Five spins coupled to one boson mode

X and Z are Pauli matrices, a string is a product of them, and a annihilates a boson. Enclose the lowest eigenvalue E₀ of
  (a) H = −2Z₁Z₄ − 2Z₃Z₅ − 4X₁ − 2X₂ − X₃ − 3X₄ − 4X₅ + 2a†a + (a + a†)(Z₂ + Z₃ + 2Z₄ + 2Z₅)
  (b) H = Z₁Z₄ − 2Z₃Z₅ − 4X₁ − 4X₂ − X₃ − 2X₄ − X₅ + 2a†a + (a + a†)(Z₂ + Z₃ + 2Z₄ + Z₅)
  (c) H = −2Z₁Z₄ − Z₃Z₅ − 3X₁ − 3X₂ − 2X₃ − 2X₄ − 2X₅ + a†a + (a + a†)(Z₂ + Z₃ + 2Z₄ + Z₅)

Bounds are rounded outwards (lower ones down, upper ones up). Percentages come from the rounded numbers as printed.

(a) A mode of frequency ω that couples to a spin operator Q has ωa†a + (a + a†)Q = ω(a + Q/ω)†(a + Q/ω) − Q²/ω. The first term is nonnegative, and is dropped. Here Q²/ω is
  (Z₂ + Z₃ + 2Z₄ + 2Z₅)²/2 = 5 + Z₂Z₃ + 2Z₂Z₄ + 2Z₂Z₅ + 2Z₃Z₄ + 2Z₃Z₅ + 4Z₄Z₅, for a
so H ≥ −5 + K, with K = −2Z₁Z₄ − 4Z₃Z₅ − 4X₁ − 2X₂ − X₃ − 3X₄ − 4X₅ − Z₂Z₃ − 2Z₂Z₄ − 2Z₂Z₅ − 2Z₃Z₄ − 4Z₄Z₅. On any set of mutually anticommuting strings P, Σ⟨P⟩² ≤ 1, because the operator Σ⟨P⟩P has the mean Σ⟨P⟩² and squares to that same number. These inequalities can be added with weights. The weighted sets
  1 × {X₂, Z₂Z₃}
  4 × {Z₁Z₄, X₁}
  2 × {X₂, Z₂Z₄}
  2 × {X₃, Z₃Z₄}
  2 × {X₅, Z₂Z₅}
  4 × {Z₃Z₅, X₅}
  4 × {X₄, Z₄Z₅}
add up to 4⟨Z₁Z₄⟩² + 4⟨Z₃Z₅⟩² + 4⟨X₁⟩² + 3⟨X₂⟩² + 2⟨X₃⟩² + 4⟨X₄⟩² + 6⟨X₅⟩² + ⟨Z₂Z₃⟩² + 2⟨Z₂Z₄⟩² + 2⟨Z₂Z₅⟩² + 2⟨Z₃Z₄⟩² + 4⟨Z₄Z₅⟩² ≤ 19. By Cauchy–Schwarz, with each squared coupling divided by its coefficient in that sum,
  ⟨K⟩² ≤ 19·(4/4 + 16/4 + 16/4 + 4/3 + 1/2 + 9/4 + 16/6 + 1 + 4/2 + 4/2 + 4/2 + 16/4) = 2033/4,
so E₀ ≥ −5 − √2033/2 ≥ −27.5445.

For an upper bound, give the spins (⟨Z⟩, ⟨X⟩) = (−0.28, 0.96), (−0.96, 0.28), (−1, 0), (−0.96, 0.28), (−0.96, 0.28), so that ⟨Q⟩ is −5.8 for a. A coherent state with a = −⟨Q⟩/ω adds −⟨Q⟩²/ω, and ⟨H⟩ = −2·(−0.28)·(−0.96) − 2·(−1)·(−0.96) − 4·0.96 − 2·0.28 − 3·0.28 − 4·0.28 − 0.5·33.64 = −25.6376.

Hence −27.5445 ≤ E₀ ≤ −25.6376, a gap of 7.4% of the trial energy's depth below the mean over all spin states with no bosons (at 0). Numerically (uncertified) E₀ ≈ −25.8190, so the lower bound has 90% of the slack.

(b) Here Q²/ω is
  (Z₂ + Z₃ + 2Z₄ + Z₅)²/2 = 7/2 + Z₂Z₃ + 2Z₂Z₄ + Z₂Z₅ + 2Z₃Z₄ + Z₃Z₅ + 2Z₄Z₅, for a
so H ≥ −7/2 + K, with K = Z₁Z₄ − 3Z₃Z₅ − 4X₁ − 4X₂ − X₃ − 2X₄ − X₅ − Z₂Z₃ − 2Z₂Z₄ − Z₂Z₅ − 2Z₃Z₄ − 2Z₄Z₅. The weighted sets
  2 × {X₂, Z₂Z₃}
  6 × {Z₁Z₄, X₁}
  4 × {X₂, Z₂Z₄}
  1 × {X₃, Z₃Z₄}
  2 × {X₄, Z₃Z₄}
  2 × {X₂, Z₂Z₅}
  2 × {Z₃Z₅, X₃}
  3 × {Z₃Z₅, X₅}
  3 × {X₄, Z₄Z₅}
add up to 6⟨Z₁Z₄⟩² + 5⟨Z₃Z₅⟩² + 6⟨X₁⟩² + 8⟨X₂⟩² + 3⟨X₃⟩² + 5⟨X₄⟩² + 3⟨X₅⟩² + 2⟨Z₂Z₃⟩² + 4⟨Z₂Z₄⟩² + 2⟨Z₂Z₅⟩² + 3⟨Z₃Z₄⟩² + 3⟨Z₄Z₅⟩² ≤ 25. By Cauchy–Schwarz,
  ⟨K⟩² ≤ 25·(1/6 + 9/5 + 16/6 + 16/8 + 1/3 + 4/5 + 1/3 + 1/2 + 4/4 + 1/2 + 4/3 + 4/3) = 1915/6,
so E₀ ≥ −21.3653.

For an upper bound, give the spins (⟨Z⟩, ⟨X⟩) = (−0.28, 0.96), (0.8, 0.6), (0.96, 0.28), (0.96, 0.28), (0.96, 0.28), so that ⟨Q⟩ is 4.64 for a. Then ⟨H⟩ = (−0.28)·0.96 − 2·0.96·0.96 − 4·0.96 − 4·0.6 − 0.28 − 2·0.28 − 0.28 − 0.5·21.5296 = −20.2368.

Hence −21.3653 ≤ E₀ ≤ −20.2368, a gap of 5.6% of the trial energy's depth below the mean over all spin states with no bosons (at 0). Numerically E₀ ≈ −20.4488, so the lower bound has 81% of the slack.

(c) Here Q²/ω is
  (Z₂ + Z₃ + 2Z₄ + Z₅)²/1 = 7 + 2Z₂Z₃ + 4Z₂Z₄ + 2Z₂Z₅ + 4Z₃Z₄ + 2Z₃Z₅ + 4Z₄Z₅, for a
so H ≥ −7 + K, with K = −2Z₁Z₄ − 3Z₃Z₅ − 3X₁ − 3X₂ − 2X₃ − 2X₄ − 2X₅ − 2Z₂Z₃ − 4Z₂Z₄ − 2Z₂Z₅ − 4Z₃Z₄ − 4Z₄Z₅. The weighted sets
  2 × {X₂, Z₂Z₃}
  3 × {Z₁Z₄, X₁}
  4 × {X₂, Z₂Z₄}
  4 × {X₃, Z₃Z₄}
  2 × {X₅, Z₂Z₅}
  3 × {Z₃Z₅, X₅}
  4 × {X₄, Z₄Z₅}
add up to 3⟨Z₁Z₄⟩² + 3⟨Z₃Z₅⟩² + 3⟨X₁⟩² + 6⟨X₂⟩² + 4⟨X₃⟩² + 4⟨X₄⟩² + 5⟨X₅⟩² + 2⟨Z₂Z₃⟩² + 4⟨Z₂Z₄⟩² + 2⟨Z₂Z₅⟩² + 4⟨Z₃Z₄⟩² + 4⟨Z₄Z₅⟩² ≤ 22. By Cauchy–Schwarz,
  ⟨K⟩² ≤ 22·(4/3 + 9/3 + 9/3 + 9/6 + 4/4 + 4/4 + 4/5 + 4/2 + 16/4 + 4/2 + 16/4 + 16/4) = 9119/15,
so E₀ ≥ −31.6564.

For an upper bound, give the spins (⟨Z⟩, ⟨X⟩) = (−0.6, 0.8), (−0.96, 0.28), (−0.96, 0.28), (−1, 0), (−0.96, 0.28), so that ⟨Q⟩ is −4.88 for a. Then ⟨H⟩ = −2·(−0.6)·(−1) − (−0.96)·(−0.96) − 3·0.8 − 3·0.28 − 2·0.28 − 2·0.28 − 23.8144 = −30.296.

Hence −31.6564 ≤ E₀ ≤ −30.296, a gap of 4.5% of the trial energy's depth below the mean over all spin states with no bosons (at 0). Numerically E₀ ≈ −30.5171, so the lower bound has 84% of the slack.